A lower bound worked in full for the pentadienyl anion (C₅H₇⁻), (4e, 4o)

The model geometry is planar C2v, with these bond lengths in Å: C1–C2, C4–C5 1.36; C2–C3, C3–C4 1.40; C1–H1, C5–H6 1.08; C1–H2, C5–H7 1.08; C2–H3, C4–H5 1.09; C3–H4 1.09. Angles: C4–C3–C2 124°, C1–C2–C3 128°, H3–C2–C3 116°, H1–C1–C2 122°, H2–C1–C2 122°. Dihedrals: C4–C3–C2–C1 180°, H1–C1–C2–C3 180°. H is the Coulomb Hamiltonian of 4 electrons in the 4 natural orbitals of a ¹A₁ CASSCF/cc-pVDZ solution, with 17 inner orbitals (9 a₁, 1 b₁, 7 b₂) kept full.

Orbitals (C2v labels; main atomic weights):
1 (a₂): π(C1–C2, C4–C5); C1/C5 2p 55%, C2/C4 2p 44%
2 (b₁): mixed π; C1/C5 2p 78%, C2/C4 2p 10%
3 (a₂): π*(C1–C2, C4–C5); C2/C4 2p 52%, C1/C5 2p 45%
4 (b₁): π*(C–C); C2/C4 2p 45%, C3 2p 23%, non-valence 11%

With E_pq = Σ_σ a†_pσ a_qσ, and leaving out the constant energy of the nuclei and inner orbitals, H = Σ h_pq E_pq + ½ Σ (pq|rs)(E_pq E_rs − δ_qr E_ps). The integrals below, rounded to whole millihartrees (mEh), define this finite model, whose lower bounds say nothing about the continuum. Those not related to them by permutation symmetry are zero.
h₁₁ = −887, h₂₂ = −782, h₃₃ = −596, h₄₄ = −423, h₁₃ = 9, h₂₄ = −41
(11|11) = 292, (22|22) = 291, (33|33) = 315, (44|44) = 317, (11|22) = 282, (11|33) = 297, (11|44) = 291, (22|33) = 288, (22|44) = 279, (33|44) = 307
(12|12) = 138, (13|13) = 70, (14|14) = 47, (23|23) = 75, (24|24) = 55, (34|34) = 128
(11|13) = −2, (11|24) = 9, (12|14) = 13, (12|23) = 78, (12|34) = 124, (13|22) = 32, (13|24) = 57, (13|33) = 1, (13|44) = −16, (14|23) = 44, (22|24) = 33, (23|34) = 63, (24|33) = 17, (24|44) = −6

Enclose its lowest singlet energy E by a trial state and a certificate short enough to check.

Energy bounds are rounded outwards (lower ones down, upper ones up), and floors on eigenvalues and the certificate's constant are rounded down. Gaps come from the printed energies.

The determinant Φ with occupations |2200⟩ has E₀ = 2h₁₁ + 2h₂₂ + (11|11) + (22|22) + 4(11|22) − 2(12|12) = −1903. These orthogonal functions have its spin:
E₃₂²Φ/2, with coupling to Φ (23|23) = 75, lies −2h₂₂ + 2h₃₃ − (22|22) + (33|33) − 4(11|22) + 4(11|33) + 2(12|12) − 2(13|13) = 592 above it
E₃₁E₄₂Φ, with squared norm 4 and coupling to Φ 4(13|24) − 2(14|23) = 140
E₄₁²Φ/2, with coupling to Φ (14|14) = 47
E₃₁²Φ/2, with coupling to Φ (13|13) = 70
E₄₂²Φ/2, with coupling to Φ (24|24) = 55
On Φ and these, H − E₀ has the lower triangle [0; 75, 592; 140, −336, 3560; 47, 0, −336, 1107; 70, 138, −20, 128, 755; 55, 128, −20, 138, 0, 962]. The coefficients 1, −0.13, −0.06, −0.05, −0.06, −0.03 give E ≤ −1903 − 26.6683/1.0383 ≤ −1928.68. Full CI, which is numerically exact, gives E ≤ −1941.436, so the correlation energy E₀ − E is 38.436 mEh.

On 4 electrons, H is a sum over pairs of K = (h + h′)/3 + v, where h and h′ act on the pair's two electrons and v is their repulsion. A singlet has on average 3 singlet and 3 triplet pairs. Each costs at least K's lowest eigenvalue for its spin (the D condition). The normalized pair 11 has 2×(−887)/3 + 292 = −299.3, and 12 has (−887 − 782)/3 + 282 ± 138. Here are K's blocks, as rounded lower triangles, each with a floor on its eigenvalues that was proved by exact elimination.
Singlet 11, 13, 22, 24, 33, 44: [−299.3; 1.4, −127.3; 138.0, 110.3, −230.3; 18.4, 168.0, 27.3, −67.7; 70.0, 5.7, 75.0, 89.1, −82.3; 47.0, 0, 55.0, −27.8, 128.0, 35.0] ≥ −428.5
Singlet 12, 14, 23, 34: [−136.3; 8.3, −98.7; 113.0, 181.0, −96.3; 101.0, −13.0, 66.3, 95.3] ≥ −313.4
Triplet 12, 14, 23, 34: [−412.3; −17.7, −192.7; 43.0, 67.0, −246.3; 13.0, −13.0, 59.7, −160.7] ≥ −428.1
Triplet 13, 24: [−267.3; 80.0, −177.7] ≥ −314.3
So E ≥ −3×428.5 − 3×428.1 = −2569.8, a gap of 1635% of the correlation energy.

Holes give the Q condition. The full shell has the Fock elements F₁₁ = −887 + 292 + 2×282 − 138 + 2×297 − 70 + 2×291 − 47 = 890, F₂₂ = −782 + 291 + 2×282 − 138 + 2×288 − 75 + 2×279 − 55 = 939, F₃₃ = −596 + 315 + 2×297 − 70 + 2×288 − 75 + 2×307 − 128 = 1230, F₄₄ = −423 + 317 + 2×291 − 47 + 2×279 − 55 + 2×307 − 128 = 1418, F₁₃ = −38 and F₂₄ = −38, and the energy tr(h + F) = 1789. Its 4 holes have −F for h and the same repulsion, and form 3 singlet and 3 triplet pairs.
Singlet 11, 13, 22, 24, 33, 44: [−301.3; 15.1, −339.7; 138.0, 110.3, −335.0; 18.4, 168.0, 64.6, −451.7; 70.0, 19.3, 75.0, 89.1, −505.0; 47.0, 0, 55.0, 9.4, 128.0, −628.3] ≥ −716.4
Singlet 12, 14, 23, 34: [−189.7; 34.7, −431.3; 122.7, 181.0, −360.0; 101.0, −3.3, 92.7, −447.7] ≥ −606.8
Triplet 12, 14, 23, 34: [−465.7; 8.7, −525.3; 33.3, 67.0, −510.0; 13.0, −3.3, 33.3, −703.7] ≥ −710.8
Triplet 13, 24: [−479.7; 80.0, −561.7] ≥ −610.6
So E ≥ 1789 − 3×716.4 − 3×710.8 = −2492.6, a gap of 1434%.

Subtracting squares first does better. Let γ_pq = ⟨E_pq⟩ and Γ_pq,rs = Σ_στ ⟨a†_pσ a†_qτ a_sτ a_rσ⟩ = Γ_qp,sr = Γ_rs,pq in a real state, so that ⟨H⟩ = Σ h_pq γ_pq + ½ Σ (pr|qs) Γ_pq,rs. ‖B‖² is ⟨B†B⟩ summed over any spin components, P†_pq = a†_p↑a†_q↓ + a†_q↑a†_p↓ (one term if p = q), and T†_pq creates a normalized triplet pair.
s₁ = ‖P†₁₂ + 0.5P†₂₃ + 0.16P†₃₄ + 0.09P†₁₄‖² = 2.5674 − 1.0081γ₁₁ − 1.25γ₂₂ − 0.2756γ₃₃ − 0.0337γ₄₄ − 1.0288γ₁₃ − 0.34γ₂₄ + Γ₁₂,₁₂ + Γ₁₂,₂₁ + 0.0081Γ₁₄,₁₄ + 0.0081Γ₁₄,₄₁ + 0.25Γ₂₃,₂₃ + 0.25Γ₂₃,₃₂ + 0.0256Γ₃₄,₃₄ + 0.0256Γ₃₄,₄₃ + 0.18Γ₁₂,₁₄ + Γ₁₂,₂₃ + Γ₁₂,₃₂ + 0.32Γ₁₂,₃₄ + 0.18Γ₁₂,₄₁ + 0.32Γ₁₂,₄₃ + 0.09Γ₁₄,₂₃ + 0.09Γ₁₄,₃₂ + 0.0288Γ₁₄,₃₄ + 0.0288Γ₁₄,₄₃ + 0.16Γ₂₃,₃₄ + 0.16Γ₂₃,₄₃
s₂ = ‖P†₁₁ + 0.78P†₂₂ + 0.21P†₃₃ + 0.12P†₄₄‖² = 1.6669 − γ₁₁ − 0.6084γ₂₂ − 0.0441γ₃₃ − 0.0144γ₄₄ + 0.5Γ₁₁,₁₁ + 0.3042Γ₂₂,₂₂ + 0.02205Γ₃₃,₃₃ + 0.0072Γ₄₄,₄₄ + 0.78Γ₁₁,₂₂ + 0.21Γ₁₁,₃₃ + 0.12Γ₁₁,₄₄ + 0.1638Γ₂₂,₃₃ + 0.0936Γ₂₂,₄₄ + 0.0252Γ₃₃,₄₄
s₃ = ‖T†₁₃ + 0.5T†₂₄‖² = 3.75 − 1.5γ₁₁ − 0.375γ₂₂ − 1.5γ₃₃ − 0.375γ₄₄ + 0.5Γ₁₃,₁₃ − 0.5Γ₁₃,₃₁ + 0.125Γ₂₄,₂₄ − 0.125Γ₂₄,₄₂ + 0.5Γ₁₃,₂₄ − 0.5Γ₁₃,₄₂
s₄ = ‖P†₁₃ + 0.65P†₂₂ + 0.64P†₂₄ + 0.08P†₃₃‖² = 3.2481 − γ₁₁ − 0.8321γ₂₂ − 1.0064γ₃₃ − 0.4096γ₄₄ − 0.16γ₁₃ − 0.832γ₂₄ + Γ₁₃,₁₃ + Γ₁₃,₃₁ + 0.21125Γ₂₂,₂₂ + 0.4096Γ₂₄,₂₄ + 0.4096Γ₂₄,₄₂ + 0.0032Γ₃₃,₃₃ + 1.3Γ₁₃,₂₂ + 1.28Γ₁₃,₂₄ + 0.16Γ₁₃,₃₃ + 1.28Γ₁₃,₄₂ + 0.832Γ₂₂,₂₄ + 0.052Γ₂₂,₃₃ + 0.1024Γ₂₄,₃₃
s₅ = ‖P†₁₁ + 0.93P†₁₃ + 0.2P†₂₄‖² = 2.8098 − 1.8649γ₁₁ − 0.04γ₂₂ − 0.8649γ₃₃ − 0.04γ₄₄ − 1.86γ₁₃ + 0.5Γ₁₁,₁₁ + 0.8649Γ₁₃,₁₃ + 0.8649Γ₁₃,₃₁ + 0.04Γ₂₄,₂₄ + 0.04Γ₂₄,₄₂ + 1.86Γ₁₁,₁₃ + 0.4Γ₁₁,₂₄ + 0.372Γ₁₃,₂₄ + 0.372Γ₁₃,₄₂
s₆ = ‖E₂₃ + 0.48E₁₂ + 0.34E₄₃ + 0.15E₃₂‖² = 0.2529γ₂₂ + 1.1156γ₃₃ + 0.2304Γ₁₂,₂₁ + 1.0225Γ₂₃,₃₂ + 0.1156Γ₃₄,₄₃ + 0.144Γ₁₂,₂₃ + 0.96Γ₁₃,₂₂ + 0.3264Γ₁₃,₂₄ + 0.3Γ₂₂,₃₃ + 0.68Γ₂₃,₃₄ + 0.102Γ₂₄,₃₃
s₇ = ‖E₂₄ + 0.42E₁₃ + 0.21E₃₁ + 0.12E₄₂‖² = 0.0441γ₁₁ + 0.0144γ₂₂ + 0.1764γ₃₃ + γ₄₄ + 0.2205Γ₁₃,₃₁ + 1.0144Γ₂₄,₄₂ + 0.1764Γ₁₁,₃₃ + 0.5208Γ₁₂,₃₄ + 0.8904Γ₁₄,₃₂ + 0.24Γ₂₂,₄₄
s₈ = ‖E₁₃ − 0.44E₂₄ + 0.14E₄₂ + 0.02E₃₁‖² = 0.0004γ₁₁ + 0.0196γ₂₂ + γ₃₃ + 0.1936γ₄₄ + 1.0004Γ₁₃,₃₁ + 0.2132Γ₂₄,₄₂ + 0.04Γ₁₁,₃₃ + 0.2624Γ₁₂,₃₄ − 0.8744Γ₁₄,₃₂ − 0.1232Γ₂₂,₄₄

In ⟨H⟩ − 143.7s₁ − 169.6s₂ − 76.1s₃ − 76s₄ − 38.5s₅ − 50s₆ − 48s₇ − s₈, these coefficients change:
constant: −2.5674×143.7 − 1.6669×169.6 − 3.75×76.1 − 3.2481×76 − 2.8098×38.5 ≥ −1292.05
γ₁₁: −887 + 1.0081×143.7 + 169.6 + 1.5×76.1 + 76 + 1.8649×38.5 − 0.0441×48 − 0.0004×1 ≈ −312.7
γ₂₂: −782 + 1.25×143.7 + 0.6084×169.6 + 0.375×76.1 + 0.8321×76 + 0.04×38.5 − 0.2529×50 − 0.0144×48 − 0.0196×1 ≈ −419.23
γ₃₃: −596 + 0.2756×143.7 + 0.0441×169.6 + 1.5×76.1 + 1.0064×76 + 0.8649×38.5 − 1.1156×50 − 0.1764×48 − 1 ≈ −390.23
γ₄₄: −423 + 0.0337×143.7 + 0.0144×169.6 + 0.375×76.1 + 0.4096×76 + 0.04×38.5 − 48 − 0.1936×1 ≈ −402.7
γ₁₃: 18 + 1.0288×143.7 + 0.16×76 + 1.86×38.5 ≈ 249.61
γ₂₄: −82 + 0.34×143.7 + 0.832×76 = 30.09
Γ₁₁,₁₁: 146 − 0.5×169.6 − 0.5×38.5 = 41.95
Γ₁₂,₁₂: 282 − 143.7 = 138.3
Γ₁₂,₂₁: 138 − 143.7 − 0.2304×50 = −17.22
Γ₁₃,₁₃: 297 − 0.5×76.1 − 76 − 0.8649×38.5 ≈ 149.65
Γ₁₃,₃₁: 70 + 0.5×76.1 − 76 − 0.8649×38.5 − 0.2205×48 − 1.0004×1 ≈ −12.83
Γ₁₄,₁₄: 291 − 0.0081×143.7 ≈ 289.84
Γ₁₄,₄₁: 47 − 0.0081×143.7 ≈ 45.84
Γ₂₂,₂₂: 145.5 − 0.3042×169.6 − 0.21125×76 ≈ 77.85
Γ₂₃,₂₃: 288 − 0.25×143.7 ≈ 252.08
Γ₂₃,₃₂: 75 − 0.25×143.7 − 1.0225×50 = −12.05
Γ₂₄,₂₄: 279 − 0.125×76.1 − 0.4096×76 − 0.04×38.5 ≈ 236.82
Γ₂₄,₄₂: 55 + 0.125×76.1 − 0.4096×76 − 0.04×38.5 − 1.0144×48 − 0.2132×1 ≈ −17.06
Γ₃₃,₃₃: 157.5 − 0.02205×169.6 − 0.0032×76 ≈ 153.52
Γ₃₄,₃₄: 307 − 0.0256×143.7 ≈ 303.32
Γ₃₄,₄₃: 128 − 0.0256×143.7 − 0.1156×50 ≈ 118.54
Γ₄₄,₄₄: 158.5 − 0.0072×169.6 ≈ 157.28
Γ₁₁,₁₃: −4 − 1.86×38.5 = −75.61
Γ₁₁,₂₂: 138 − 0.78×169.6 ≈ 5.71
Γ₁₁,₂₄: 26 − 0.4×38.5 = 10.6
Γ₁₁,₃₃: 70 − 0.21×169.6 − 0.1764×48 − 0.04×1 ≈ 25.88
Γ₁₁,₄₄: 47 − 0.12×169.6 ≈ 26.65
Γ₁₂,₁₄: 18 − 0.18×143.7 ≈ −7.87
Γ₁₂,₂₃: 156 − 143.7 − 0.144×50 = 5.1
Γ₁₂,₃₂: 64 − 143.7 = −79.7
Γ₁₂,₃₄: 114 − 0.32×143.7 − 0.5208×48 − 0.2624×1 ≈ 42.76
Γ₁₂,₄₁: 26 − 0.18×143.7 ≈ 0.13
Γ₁₂,₄₃: 88 − 0.32×143.7 ≈ 42.02
Γ₁₃,₂₂: 156 − 1.3×76 − 0.96×50 = 9.2
Γ₁₃,₂₄: 248 − 0.5×76.1 − 1.28×76 − 0.372×38.5 − 0.3264×50 ≈ 82.03
Γ₁₃,₃₃: 2 − 0.16×76 = −10.16
Γ₁₃,₄₂: 88 + 0.5×76.1 − 1.28×76 − 0.372×38.5 ≈ 14.45
Γ₁₄,₂₃: 248 − 0.09×143.7 ≈ 235.07
Γ₁₄,₃₂: 114 − 0.09×143.7 − 0.8904×48 + 0.8744×1 ≈ 59.2
Γ₁₄,₃₄: −32 − 0.0288×143.7 ≈ −36.14
Γ₁₄,₄₃: −0.0288×143.7 ≈ −4.14
Γ₂₂,₂₄: 66 − 0.832×76 ≈ 2.77
Γ₂₂,₃₃: 75 − 0.1638×169.6 − 0.052×76 − 0.3×50 ≈ 28.27
Γ₂₂,₄₄: 55 − 0.0936×169.6 − 0.24×48 + 0.1232×1 ≈ 27.73
Γ₂₃,₃₄: 126 − 0.16×143.7 − 0.68×50 ≈ 69.01
Γ₂₃,₄₃: 34 − 0.16×143.7 ≈ 11.01
Γ₂₄,₃₃: 126 − 0.1024×76 − 0.102×50 ≈ 113.12
Γ₃₃,₄₄: 128 − 0.0252×169.6 ≈ 123.73
Sharing each, unrounded, among its equal moments gives new integrals, and a new K.
Singlet 11, 13, 22, 24, 33, 44: [−124.57; 5.37, −97.49; 5.71, 6.51, −123.78; 7.50, 48.24, 9.05, −54.22; 25.88, 51.65, 28.27, 79.99, 46.88; 26.65, 0, 27.73, −1.39, 123.73, 46.09] ≥ −129.92
Singlet 12, 14, 23, 34: [−122.90; 1.15, 97.20; 4.30, 147.13, −29.79; 42.39, 21.46, 45.02, 157.55] ≥ −129.94
Triplet 12, 14, 23, 34: [−88.46; 1.02, 5.53; 0.80, 87.93, −5.69; 0.37, 25.60, 23.99, −79.53] ≥ −88.52
Triplet 13, 24: [−71.83; 33.79, −20.10] ≥ −88.52
So E ≥ −1292.05 − 3×129.94 − 3×88.52 = −1947.43, a gap of 16%, and with the short trial state −1947.43 ≤ E ≤ −1928.68.

What each square buys, with the weights optimized afresh each time:
square | E ≥ with those up to it | E ≥ with all but it
s₁ | −2243 | −2229
s₂ | −2093.0 | −2199
s₃ | −2046.1 | −2011.1
s₄ | −1990.5 | −1996.6
s₅ | −1977.6 | −1983.3
s₆ | −1968.1 | −1977.5
s₇ | −1947.4 | −1967.2
s₈ | −1947.2 | −1947.4

A semidefinite program over all squares of aa, a†a† and a†a (DQG) certifies −1941.924 (a gap of 1.3%, in 0.02 s). Adding T1 and T2′, the sums of two squares of cubic operators whose three-electron terms cancel, gives −1941.437 (exact but for rounding).